Completing the square for H₇⁶⁺ as a centred trigonal prism

Nucleus 1 (charge 1) is at (0,0,0); nuclei 2–4 (charge 1) are at height z = 1.8, 1.8 from the z axis, at azimuths 0°, 120° and 240°; nuclei 5–7 (charge 1) are at height z = −1.8, 1.8 from the z axis, at azimuths 0°, 120° and 240°. They are held fixed. An electron in ℝ³, at distances r₁, …, r₇ from them, has H = −½Δ − 1/r₁ − … − 1/r₇ in atomic units. We bound its ground energy E from below by an inequality that holds point by point.

Bounds are rounded outwards (lower ones down, upper ones up). Gaps, and the percentages of them closed, come from the printed numbers.

For any real vector field F, ‖∇ψ + Fψ‖² ≥ 0 shows that E is at least the infimum of W = V + ½div F − ½|F|², V being H's potential. With unit vectors uᵢ pointing away from the nuclei, div uᵢ = 2/rᵢ. So F = u₁ + u₂ + u₃ + u₄ + u₅ + u₆ + u₇ cancels V exactly, but reaches |F| = 7 far away and proves only E ≥ −24.5.

The point group D₃h makes the sites within {2–7} equivalent. The distances are
site | to 1 | to 2 | to 3 | to 4 | to 5 | to 6 | to 7
1 | 0 | 2.55 | 2.55 | 2.55 | 2.55 | 2.55 | 2.55
2 | 2.55 | 0 | 3.12 | 3.12 | 3.6 | 4.76 | 4.76

Keep those cusps but let F = Σ fᵢuᵢ weaken with tᵢ = rᵢ/(rᵢ + 3). Then V + ½div F = Σ [(fᵢ − Zᵢ)/rᵢ + ½uᵢ·∇fᵢ], Zᵢ being the charges. Tuning the coefficients, and then searching among round ones nearby, gives
f₁ = 1 − t₁ + 1.5t₁² + 2t₁(t₂+t₃+t₄+t₅+t₆+t₇),
f₂ = 1 − 2.5t₂ − 4t₂² + t₂t₁ + t₂(t₃+t₄) + 1.5t₂t₅ − 0.5t₂(t₆+t₇),
and the others by symmetry. Far away every t is 1, so Σ fᵢ = 13.5 + 6×(−2) = 1.5 and W = −1.125. At some nearer points, in floating point, with W from the two rounded columns before it:
point | all tᵢ | all fᵢ | V + ½div F | ½F² | W
midway 1–2 | 0.30 0.30 0.46 0.46 0.49 0.55 0.55 | 2.50 0.32 −0.37 −0.37 −0.49 −0.66 −0.66 | −2.516 | 0.195 | −2.711
midway 2–3 | 0.40 0.34 0.34 0.47 0.57 0.57 0.60 | 3.16 0.18 0.18 −0.41 −0.75 −0.75 −0.80 | −2.350 | 0.464 | −2.814
midway 2–5 | 0.38 0.38 0.55 0.55 0.38 0.55 0.55 | 3.03 0.06 −0.65 −0.65 0.06 −0.65 −0.65 | −2.250 | 0.582 | −2.832
midway 2–6 | 0.23 0.44 0.44 0.52 0.44 0.44 0.52 | 2.15 −0.28 −0.28 −0.62 −0.28 −0.28 −0.62 | −2.435 | 0.613 | −3.048
3 beyond 2, seen from the centroid | 0.65 0.50 0.65 0.65 0.67 0.72 0.72 | 6.04 −0.14 −0.88 −0.88 −1.01 −1.11 −1.11 | −1.096 | 0.787 | −1.883
At a nucleus W stays finite, but can depend on the direction of approach: −3.00 at 1 and −2.68 ± 0.35 at 2. The lowest value that a search finds is −3.052, at the distances 1.1, 3.5, 2.4, 2.4, 3.5, 2.4, 2.4 from the nuclei. Points prove nothing between them, so interval arithmetic covers space, up to symmetry, with about 40000 boxes, and proves W ≥ −3.06 in all of them and beyond. Hence E ≥ −3.06.

W is concave in the coefficients, so tuning them is a convex problem. The proved floors below come from unrounded coefficients, tuned with a penalty on their size and a margin far away to spare boxes; the last column is the optimum without those, on sample points and uncertified. If ten million boxes give no proof, the penalty is raised, and the table counts only the last try. Gaps are measured from the top of −2.8584 ≤ E ≤ −2.8562, which 18 Sturmian shells give in 2.6 s.
terms in fᵢ | coefficients | E ≥ | gap/(−E) | boxes | time | optimum
tᵢ | 2 | −4.02 | 41% | 2000 | 0.4 s | −3.97
up to tᵢ² | 4 | −3.58 | 25% | 200000 | 1.0 s | −3.56
up to tᵢ⁴ | 8 | −3.07 | 7.5% | 40000 | 1.1 s | −3.04
up to tᵢ², tᵢtⱼ | 9 | −2.921 | 2.3% | 9000000 | 88 s | −2.918
up to tᵢ³, tᵢtⱼ | 11 | −2.921 | 2.3% | 8000000 | 84 s | −2.917
up to tᵢ⁴, tᵢtⱼ, tᵢ²tⱼ, tᵢtⱼ² | 23 | −2.882 | 0.90% | 3000000 | 40 s | −2.866
Row 5's own tuning proved only −2.922, so it shows the floor of an earlier field in its family.

From the optimum −3.56, two more powers of tᵢ close 74% of the gap, and the products tᵢtⱼ instead close 91%. In the second row, 54% of the optimum's Lagrange multipliers sit within 0.15 of {2–7}, where W swings over −2.93 ± 0.63 with the direction. With the products that swing is ± 0.27. Leaving out one product and its symmetric partners lowers the optimum −2.918 to −3.008 for t₁t₂ (2.55 apart), −2.932 for t₂t₃ (3.12 apart) and −2.932 for t₂t₆ (4.76 apart), but widens the fourth row's optimal gap by under a fifth for t₂t₅ (3.6 apart).